From D towards DQG, one inequality at a time: trioxidane (HOOOH) with O–H at 1.9 Å, (4e, 4o)

The model geometry is C2, with these bond lengths in Å: O1–O2, O2–O3 1.40; O1–H1, O3–H2 0.97. Angles: O3–O2–O1 108°, H1–O1–O2 103°. Dihedral: O3–O2–O1–H1 82°. From there O1–H1 and O3–H2 are set to 1.9 Å, the pieces moving rigidly. H is the Coulomb Hamiltonian of 4 electrons in the 4 natural orbitals of a ¹A CASSCF/cc-pVDZ solution, with 11 inner orbitals (6 a, 5 b) kept full. This finite model is defined by its integrals in double precision, and its lower bounds say nothing about the continuum.

Orbitals (C2 labels; main atomic weights):
1 (a): σ(O–H); O1/O3 2p 61%, H 1s 39%
2 (b): σ(O–H); O1/O3 2p 49%, H 1s 47%
3 (a): σ*(O–H); H 1s 60%, O1/O3 2p 39%
4 (b): σ*(O–H); H 1s 52%, O1/O3 2p 42%

The determinant Φ with occupations |2200⟩ lies at −225.1384 hartree. E is H's lowest singlet eigenvalue, in millihartree (mEh) from there, and −E will be called the correlation energy. Starting from the D lower bound, how much does each short violated inequality of type Q or G buy?

Energy bounds are rounded outwards (lower ones down, upper ones up). The gaps and percentages that follow come from the printed numbers.

⟨H⟩ is linear in the one- and two-electron density matrices (the moments), so its minimum under conditions that every state obeys is a lower bound, here certified in interval arithmetic. The minimizing moments are called the optimum. With annihilators a, occupations n = a†a and their total N, ⟨B†B⟩ ≥ 0 for any linear combination B of monomials aa (D), a†a† (Q) or a†a (G). The moments are spin-invariant, and obey the sum rules ⟨X(N − 4)⟩ = ⟨XS_z⟩ = 0 for X = 1 or a†a.

Full CI (12 ¹A functions) gives a state Ψ with the leading weights |2200⟩ 0.633, |1111⟩ 0.162, |2020⟩ 0.053, |0022⟩ 0.041, |2002⟩ 0.038, |0202⟩ 0.036 and occupations 1.610, 1.573, 0.424, 0.394. Ψ proves E ≤ −226.252 and is numerically exact, so a lower bound's gap to that is its own slack. D gives E ≥ −691.5, a gap of 206% of the correlation energy, and DQG gives E ≥ −226.713 (0.20%, in 0.05 s). Each step below finds a few monomials that expose a violation in the last optimum, imposes the condition on all their combinations (a small block of its matrix), and minimizes again. Progress is given as a share of the way from D to DQG. Moments are uncertified, and those of the D optimum include the occupations 1.876, 1.816, 0.124, 0.184.

Step 1. The optimum violates G on orbitals 1, 2 [σ(O–H)]. Take B₁ = a†₂↓a₁↓ and B₂ = a†₁↑a₂↑.
rounded mean of | Ψ | D
B₁†B₁ = n₁↓(1−n₂↓) = n₁↓ − n₁↓n₂↓ | 0.172 | 0.088
B₂†B₂ = (1−n₁↑)n₂↑ = n₂↑ − n₁↑n₂↑ | 0.154 | 0.058
B₁†B₂ = a†₁↓a₂↓a†₁↑a₂↑ = a†₁↑a†₁↓a₂↓a₂↑ | 0.081 | −1.275
In the last column the cross term's size exceeds the Cauchy–Schwarz limit √(0.088×0.058) = 0.071. For B = B₁ + B₂, ⟨B†B⟩ = 0.088 + 0.058 − 2×1.275 = −2.404, against 0.488 in Ψ. Then E ≥ −555.8, up by 135.7, and 29% of the way.

Step 2. The optimum violates G on orbitals 1, 2 [σ(O–H)] and 3, 4 [σ*(O–H)]. Take B₁ = a†₂↓a₃↓ and B₂ = a†₁↑a₄↑.
rounded mean of | Ψ | after step 1
B₁†B₁ = (1−n₂↓)n₃↓ = n₃↓ − n₂↓n₃↓ | 0.134 | 0.053
B₂†B₂ = (1−n₁↑)n₄↑ = n₄↑ − n₁↑n₄↑ | 0.117 | 0.053
B₁†B₂ = a†₃↓a₂↓a†₁↑a₄↑ = −a†₁↑a†₃↓a₄↑a₂↓ | −0.003 | −0.525
In the last column the cross term's size exceeds the Cauchy–Schwarz limit √(0.053×0.053) = 0.053. For B = B₁ + B₂, ⟨B†B⟩ = 0.053 + 0.053 − 2×0.525 = −0.944, against 0.245 in Ψ. Then E ≥ −523.9, up by 31.9, and 36% of the way.

Step 3. The optimum violates G on orbitals 1, 2 [σ(O–H)] and 3, 4 [σ*(O–H)]. Take B₁ = a†₁↑a₄↓ and B₂ = a†₂↑a₃↓.
rounded mean of | Ψ | after step 2
B₁†B₁ = (1−n₁↑)n₄↓ = n₄↓ − n₁↑n₄↓ | 0.120 | 0.091
B₂†B₂ = (1−n₂↑)n₃↓ = n₃↓ − n₂↑n₃↓ | 0.137 | 0.057
B₁†B₂ = a†₄↓a₁↑a†₂↑a₃↓ = −a†₂↑a†₄↓a₃↓a₁↑ | 0.086 | 0.380
In the last column the cross term's size exceeds the Cauchy–Schwarz limit √(0.091×0.057) = 0.072. For B = B₁ − B₂, ⟨B†B⟩ = 0.091 + 0.057 − 2×0.380 = −0.612, against 0.085 in Ψ. Then E ≥ −494.7, up by 29.2, and 42% of the way.

Step 4. The optimum violates G on orbitals 1 [σ(O–H)] and 3 [σ*(O–H)]. Take B₁ = a†₃↑a₁↓ and B₂ = a†₁↑a₁↓.
rounded mean of | Ψ | after step 3
B₁†B₁ = n₁↓(1−n₃↑) = n₁↓ − n₁↓n₃↑ | 0.710 | 0.272
B₂†B₂ = (1−n₁↑)n₁↓ = n₁↓ − n₁↑n₁↓ | 0.081 | 0.022
B₁†B₂ = −n₁↓a†₁↑a₃↑ | 0.006 | −0.355
In the last column the cross term's size exceeds the Cauchy–Schwarz limit √(0.272×0.022) = 0.077. For B = B₁ + B₂, ⟨B†B⟩ = 0.272 + 0.022 − 2×0.355 = −0.416, against 0.803 in Ψ. Then E ≥ −468.4, up by 26.3, and 48% of the way.

Step 5. The optimum violates G on orbitals 1 [σ(O–H)] and 3 [σ*(O–H)]. Take B₁ = a†₁↑a₃↓ and B₂ = a†₃↑a₃↓.
rounded mean of | Ψ | after step 4
B₁†B₁ = (1−n₁↑)n₃↓ = n₃↓ − n₁↑n₃↓ | 0.117 | 0.142
B₂†B₂ = (1−n₃↑)n₃↓ = n₃↓ − n₃↑n₃↓ | 0.081 | 0.075
B₁†B₂ = −n₃↓a†₃↑a₁↑ | −0.006 | −0.387
In the last column the cross term's size exceeds the Cauchy–Schwarz limit √(0.142×0.075) = 0.103. For B = B₁ + B₂, ⟨B†B⟩ = 0.142 + 0.075 − 2×0.387 = −0.557, against 0.186 in Ψ. Then E ≥ −445.5, up by 22.9, and 53% of the way.

Step 6. The optimum violates G on orbitals 1 [σ(O–H)] and 4 [σ*(O–H)]. Take B₁ = a†₁↑a₄↓ and B₂ = a†₄↑a₁↓.
rounded mean of | Ψ | after step 5
B₁†B₁ = (1−n₁↑)n₄↓ = n₄↓ − n₁↑n₄↓ | 0.120 | 0.215
B₂†B₂ = n₁↓(1−n₄↑) = n₁↓ − n₁↓n₄↑ | 0.728 | 0.146
B₁†B₂ = a†₄↓a₁↑a†₄↑a₁↓ = −a†₄↑a†₄↓a₁↓a₁↑ | 0.198 | 0.369
In the last column the cross term's size exceeds the Cauchy–Schwarz limit √(0.215×0.146) = 0.177. For B = B₁ − B₂, ⟨B†B⟩ = 0.215 + 0.146 − 2×0.369 = −0.377, against 0.452 in Ψ. Then E ≥ −441.8, up by 3.7, and 54% of the way.

Step 7. The optimum violates G on orbitals 1, 2 [σ(O–H)] and 3, 4 [σ*(O–H)]. Take B₁ = a†₃↑a₄↑, B₂ = a†₄↓a₁↓ and B₃ = a†₁↑a₂↑.
rounded mean of | Ψ | after step 6
B₁†B₁ = (1−n₃↑)n₄↑ = n₄↑ − n₃↑n₄↑ | 0.155 | 0.269
B₂†B₂ = n₁↓(1−n₄↓) = n₁↓ − n₁↓n₄↓ | 0.725 | 0.240
B₃†B₃ = (1−n₁↑)n₂↑ = n₂↑ − n₁↑n₂↑ | 0.154 | 0.195
B₁†B₂ = a†₄↑a₃↑a†₄↓a₁↓ = −a†₄↑a†₄↓a₃↑a₁↓ | 0.003 | −0.286
B₁†B₃ = a†₄↑a₃↑a†₁↑a₂↑ = a†₁↑a†₄↑a₃↑a₂↑ | −0.079 | −0.224
B₂†B₃ = a†₁↓a₄↓a†₁↑a₂↑ = a†₁↑a†₁↓a₄↓a₂↑ | 0.003 | −0.251
For B = B₁ + B₂ + B₃, the last column gives ⟨B†B⟩ = 0.269 + 0.240 + 0.195 − 2×0.286 − 2×0.224 − 2×0.251 = −0.818, against 0.888 in Ψ. Then E ≥ −429.7, up by 12.1, and 56% of the way.

Step 8. The optimum violates G on orbitals 1, 2 [σ(O–H)] and 3, 4 [σ*(O–H)]. Take B₁ = a†₃↓a₄↓, B₂ = a†₄↑a₃↑ and B₃ = a†₁↑a₂↑.
rounded mean of | Ψ | after step 7
B₁†B₁ = (1−n₃↓)n₄↓ = n₄↓ − n₃↓n₄↓ | 0.155 | 0.318
B₂†B₂ = n₃↑(1−n₄↑) = n₃↑ − n₃↑n₄↑ | 0.170 | 0.313
B₃†B₃ = (1−n₁↑)n₂↑ = n₂↑ − n₁↑n₂↑ | 0.154 | 0.273
B₁†B₂ = a†₄↓a₃↓a†₄↑a₃↑ = a†₄↑a†₄↓a₃↓a₃↑ | 0.081 | −0.398
B₁†B₃ = a†₄↓a₃↓a†₁↑a₂↑ = a†₁↑a†₄↓a₃↓a₂↑ | −0.076 | −0.292
B₂†B₃ = a†₃↑a₄↑a†₁↑a₂↑ = a†₁↑a†₃↑a₄↑a₂↑ | −0.083 | −0.215
For B = B₁ + B₂ + B₃, the last column gives ⟨B†B⟩ = 0.318 + 0.313 + 0.273 − 2×0.398 − 2×0.292 − 2×0.215 = −0.906, against 0.323 in Ψ. Then E ≥ −414.4, up by 15.3, and 60% of the way.

Step 9. The optimum violates G on orbitals 1, 2 [σ(O–H)] and 3 [σ*(O–H)]. Take B₁ = a†₃↑a₂↑, B₂ = a†₁↑a₂↑ and B₃ = a†₂↓a₃↓.
rounded mean of | Ψ | after step 8
B₁†B₁ = n₂↑(1−n₃↑) = n₂↑ − n₂↑n₃↑ | 0.708 | 0.504
B₂†B₂ = (1−n₁↑)n₂↑ = n₂↑ − n₁↑n₂↑ | 0.154 | 0.234
B₃†B₃ = (1−n₂↓)n₃↓ = n₃↓ − n₂↓n₃↓ | 0.134 | 0.232
B₁†B₂ = −n₂↑a†₁↑a₃↑ | 0.003 | −0.223
B₁†B₃ = a†₂↑a₃↑a†₂↓a₃↓ = a†₂↑a†₂↓a₃↓a₃↑ | −0.222 | −0.312
B₂†B₃ = a†₂↑a₁↑a†₂↓a₃↓ = a†₂↑a†₂↓a₃↓a₁↑ | −0.003 | −0.295
For B = B₁ + B₂ + B₃, the last column gives ⟨B†B⟩ = 0.504 + 0.234 + 0.232 − 2×0.223 − 2×0.312 − 2×0.295 = −0.690, against 0.552 in Ψ. Then E ≥ −409.7, up by 4.7, and 61% of the way.

Step 10. The optimum violates G on orbitals 1, 2 [σ(O–H)] and 3, 4 [σ*(O–H)]. Take B₁ = a†₁↑a₂↑, B₂ = a†₄↓a₃↓ and B₃ = a†₂↓a₁↓.
rounded mean of | Ψ | after step 9
B₁†B₁ = (1−n₁↑)n₂↑ = n₂↑ − n₁↑n₂↑ | 0.154 | 0.259
B₂†B₂ = n₃↓(1−n₄↓) = n₃↓ − n₃↓n₄↓ | 0.170 | 0.241
B₃†B₃ = n₁↓(1−n₂↓) = n₁↓ − n₁↓n₂↓ | 0.172 | 0.236
B₁†B₂ = a†₂↑a₁↑a†₄↓a₃↓ = a†₂↑a†₄↓a₃↓a₁↑ | −0.086 | −0.239
B₁†B₃ = a†₂↑a₁↑a†₂↓a₁↓ = a†₂↑a†₂↓a₁↓a₁↑ | 0.081 | −0.247
B₂†B₃ = a†₃↓a₄↓a†₂↓a₁↓ = a†₂↓a†₃↓a₄↓a₁↓ | −0.079 | −0.115
For B = B₁ + B₂ + B₃, the last column gives ⟨B†B⟩ = 0.259 + 0.241 + 0.236 − 2×0.239 − 2×0.247 − 2×0.115 = −0.466, against 0.328 in Ψ. Then E ≥ −379.3, up by 30.4, and 67% of the way.

Some later steps, taken in the same way:
step | type | the block's lowest eigenvalue | E ≥ | of the way | gap over −E
15 | G | −0.12 | −318.7 | 80% | 41%
20 | G | −0.045 | −309.0 | 82% | 37%
30 | G | −0.0013 | −306.5 | 83% | 35%
31 | Q | −0.000017 | −306.5 | 83% | 35%

At step 10, withdrawing the block of step 1, 2, 3, 4, 5, 6, 7, 8, 9 or 10 would cost under 0.1, under 0.1, 50.4, 28.1, 14.3, under 0.1, under 0.1, 19.3, 5.6 or 30.4 mEh. After step 31 the search finds nothing more to add. After step 31, the whole matrices still have an eigenvalue of −0.13 in Q and −0.54 in G.